Ternary alloy on the bcc lattice: how to share the energy among clusters

The infinite bcc lattice consists of the integer points (x, y, z) with all three coordinates even or all odd, with metric R² = x² + y² + z². Each site holds an atom X, Y or Z. An X or Y has the energy −μ, and a pair of them has V, labelled by its symmetry class and species. Z has no energy.

class | R² | example | pairs per site
1 | 3 | (0,0,0) to (1,1,1) | 4

Bound the ground-state energy per site, E₀, for (V₁_XX, V₁_YY, V₁_XY, μ_X, μ_Y) = (5, 4, 2, 5, 4), (3, 2, 1, 2, 10) and (4, 1, −3, 4, 6).

With θ and P the fractions of sites and of ordered pairs that hold those species, the energy per site is E = 4V₁_XX P₁_XX + 4V₁_YY P₁_YY + 8V₁_XY P₁_XY − μ_X θ_X − μ_Y θ_Y. If a cluster's energy ε averages to E over its symmetry images, then E₀ ≥ min ε. Equal shares divide each coefficient by the number of such terms in the cluster. Optimized shares, from a linear program, move weight between terms that are congruent under the lattice's symmetries. Consistent marginals also allow differences of congruent products that are not in H, which average to zero too. Every bound is checked exactly on all states. The clusters need not be nested, and a site's letter also stands for its value.

sites | cluster | terms in θ_X, θ_Y, P₁_XX, P₁_YY, P₁_XY | states up to symmetry
4 | a (0,0,0), b (2,0,0), c (1,−1,1), d (1,1,1) | 4, 4, 4, 4, 8 | 21
5 | a (0,0,0), b (2,2,0), c (1,1,1), d (2,0,2), e (0,2,2) | 5, 5, 4, 4, 8 | 45
6 | a (1,1,−1), b (0,0,0), c (2,0,0), d (0,2,0), e (2,2,0), f (1,1,1) | 6, 6, 8, 8, 16 | 126
8 | a (1,1,−1), b (0,0,0), c (2,0,0), d (0,2,0), e (1,−1,1), f (−1,1,1), g (1,1,1), k (0,0,2) | 8, 8, 13, 13, 26 | 771

The 4-site cluster can be checked by hand. The table below lists its states up to symmetry, with their sums of the terms in θ_X, θ_Y, P₁_XX, P₁_YY, P₁_XY, and their energies.
For (5, 4, 2, 5, 4), equal shares for (θ_X, θ_Y, P₁_XX, P₁_YY, P₁_XY) are (−5/4, −1, 5, 4, 2), which gives ε₁ ≥ −5/2.
For (3, 2, 1, 2, 10), equal shares are (−1/2, −5/2, 3, 2, 1), which gives ε₂ ≥ −5.
For (4, 1, −3, 4, 6), equal shares are (−1, −3/2, 4, 1, −3), which gives ε₃ ≥ −17.

abcd | sums of its terms | 4ε₁ | 2ε₂ | 2ε₃
ZZZZ | 0, 0, 0, 0, 0 | 0 | 0 | 0
ZZZX | 1, 0, 0, 0, 0 | −5 | −1 | −2
ZZZY | 0, 1, 0, 0, 0 | −4 | −5 | −3
ZZXX | 2, 0, 0, 0, 0 | −10 | −2 | −4
ZZXY | 1, 1, 0, 0, 0 | −9 | −6 | −5
ZZYY | 0, 2, 0, 0, 0 | −8 | −10 | −6
ZXZX | 2, 0, 1, 0, 0 | 10 | 4 | 4
ZXZY | 1, 1, 0, 0, 1 | −1 | −4 | −11
ZXXX | 3, 0, 2, 0, 0 | 25 | 9 | 10
ZXXY | 2, 1, 1, 0, 1 | 14 | 1 | −5
ZXYY | 1, 2, 0, 0, 2 | 3 | −7 | −20
ZYZY | 0, 2, 0, 1, 0 | 8 | −6 | −4
ZYXX | 2, 1, 0, 0, 2 | 2 | −3 | −19
ZYXY | 1, 2, 0, 1, 1 | 11 | −5 | −12
ZYYY | 0, 3, 0, 2, 0 | 20 | −7 | −5
XXXX | 4, 0, 4, 0, 0 | 60 | 20 | 24
XXXY | 3, 1, 2, 0, 2 | 37 | 8 | −5
XXYY | 2, 2, 0, 0, 4 | 14 | −4 | −34
XYXY | 2, 2, 1, 1, 2 | 34 | 2 | −12
XYYY | 1, 3, 0, 2, 2 | 31 | −4 | −19
YYYY | 0, 4, 0, 4, 0 | 48 | −4 | −4

For (5, 4, 2, 5, 4), take species X where x ≡ 0 mod 2; otherwise species Z (2-site cell). Its moments (θ_X, θ_Y, P₁_XX, P₁_YY, P₁_XY) are (1/2, 0, 0, 0, 0), so E₀ ≤ −5/2. The table gives a lowest state of each cluster under equal shares, and its lower bounds. Gaps, in brackets, are relative to the ordering energy (a uniformly random configuration’s energy minus this one’s), 25/9 + 5/2 = 95/18. Consistent marginals gain nothing over optimized shares on these clusters. An entry “same” repeats the bound to its left.

sites | lowest state | equal | optimized
4 | ZZXX | −5/2 | same
5 | XXZXX | −4 (28%) | −5/2
6 | ZXXXXZ | −10/3 (16%) | −5/2
8 | ZXXXZZZX | −5/2 | same

So E₀ = −5/2. On 5 sites equal shares pick XXZXX, which, averaged over the cluster's symmetries, gives ⟨cˣ⟩ = 0 but ⟨aˣ⟩ = 1 (aˣ is 1 if a holds X, and otherwise 0), although these are congruent.

For (3, 2, 1, 2, 10), take species Y where x ≡ 0 mod 2; otherwise species Z (2-site cell). Its moments are (0, 1/2, 0, 0, 0), so E₀ ≤ −5. Gaps, in brackets, are relative to the ordering energy, −8/9 + 5 = 37/9. Consistent marginals gain nothing over optimized shares on these clusters.

sites | lowest state | equal | optimized
4 | ZZYY | −5 | same
5 | YYZYY | −8 (73%) | −5
6 | ZYYYYZ | −20/3 (41%) | −5
8 | ZYYYZZZY | −5 | same

So E₀ = −5. On 5 sites equal shares pick YYZYY, which gives ⟨cʸ⟩ = 0 but ⟨aʸ⟩ = 1.

For (4, 1, −3, 4, 6), take species Y where x ≡ 0 mod 2; otherwise species X (2-site cell). Its moments are (1/2, 1/2, 0, 0, 1/2), so E₀ ≤ −17. Gaps, in brackets, are relative to the ordering energy, −34/9 + 17 = 119/9. Consistent marginals gain nothing over optimized shares on these clusters.

sites | lowest state | equal | optimized
4 | XXYY | −17 | same
5 | YYXYY | −88/5 (4.5%) | −17
6 | XYYYYX | −52/3 (2.5%) | −17
8 | XYYYXXXY | −17 | same

So E₀ = −17. On 5 sites equal shares pick YYXYY, which gives ⟨aˣcʸ⟩ = 0 but ⟨aʸcˣ⟩ = 1.

The linear programs for the two largest clusters took 0.06 s on 6 sites and 0.3 s on 8 sites.